Temple and Schur bounds for Mn₄ as a cubane

Sites 1, 3, 4 are Mn⁴⁺ (s = 3/2); site 2 is Mn³⁺ (s = 2). H = Σ J Sᵢ·Sⱼ over 6 bonds (model values, cm⁻¹):
J = 60 on 1–2
J = 40 on 2–3, 2–4
J = 10 on 1–3, 1–4, 3–4
Bound E(S), the lowest energy of total spin S, and find the ground state's spin.

Bounds are rounded outwards (lower ones down, upper ones up), and the squared elements w and the terms of Schur's sum are rounded up. Errors and differences come from the printed numbers.

With S(…) summing spins, H is H₀ = 10 S₁·S₄ + 10 S(1,4)·S₃ + 40 S(1,3,4)·S₂ plus V = 20 S₁·S₂. If S(1,4) and S(1,3,4) have spins a and b, H₀ has Kambe's levels ε = −15 b(b+1) + 20 S(S+1) − 176.25. Also 20 S₁·S₂ ≥ −20×(3/2)×(2 + 1) = −90.

By Weyl, a sector's nth level is at least its nth ε − 90; ρ is this bound for n = 2. Its first Kambe state has ⟨H⟩ = η ≥ E, where each bond of V adds J × projection factors × the dot product of the groups it joins. V's squared elements w to other states follow from 6j symbols, and only nonzero ones are listed. Temple gives E ≥ η − Σw/(ρ − η) if η < ρ. The Schur complement gives E ≥ L if L < ρ and Σ w/(ε − 90 − L) ≤ η − L.

S = 5/2, 12 multiplets: (a, b) = (3, 9/2) at ε = −372.5, (2, 7/2) at −237.5, (3, 7/2) at −237.5, (1, 5/2) at −132.5, …
  η = −372.5 + 20×(1/3)×(−11) = −2675/6, between −445.834 and −445.833, and ρ = −327.5.
  To (2, 7/2) at −237.5: w = 20²×25/24 < 416.7
  To (3, 7/2) at −237.5: w = 20²×25/72 < 138.9
  Temple: E ≥ −445.834 − 555.6/118.333 ≥ −450.53.
  Schur: L = −450.36 works, as 416.7/122.86 + 138.9/122.86 ≤ 3.392 + 1.131 = 4.523 ≤ 4.526.

S = 3/2, 11 multiplets: (a, b) = (2, 7/2) at ε = −337.5, (3, 7/2) at −337.5, (1, 5/2) at −232.5, (2, 5/2) at −232.5, …
  η = −337.5 + 20×(2/7)×(−9) = −5445/14, between −388.929 and −388.928. The lowest ε is degenerate, so Weyl's E ≥ −427.5 stands.

Diagonalization certifies −449.0043 ≤ E(5/2) ≤ −449.0042. Errors from that upper end, relative to η − E ≈ −445.833 + 449.0042 = 3.1712, with Schur and Ritz keeping the lowest Kambe states exactly:
  Weyl: ≥ −462.5 (426%)
  Temple: ≥ −450.53 (48%)
  1 state: ≥ −450.36 (43%), ≤ −445.833 (100%)
  3 states: ≥ −449.040 (1.1%), ≤ −448.911 (2.9%)
  6 states: ≥ −449.0049 (0.022%), ≤ −449.0025 (0.054%)
Second-order perturbation theory, −445.833 − 416.7/135 − 138.9/135 ≈ −449.95, is too low by 30% of η − E.

For other spins Weyl gives E(1/2) ≥ −382.5 from (1, 5/2), E(7/2) ≥ −322.5 from (3, 9/2), E(9/2) ≥ −142.5 from (3, 9/2), and no less for the rest. So S = 5/2 is lowest, by between −427.5 + 449.0042 = 21.5042 and −388.928 + 449.0043 = 60.0763 cm⁻¹.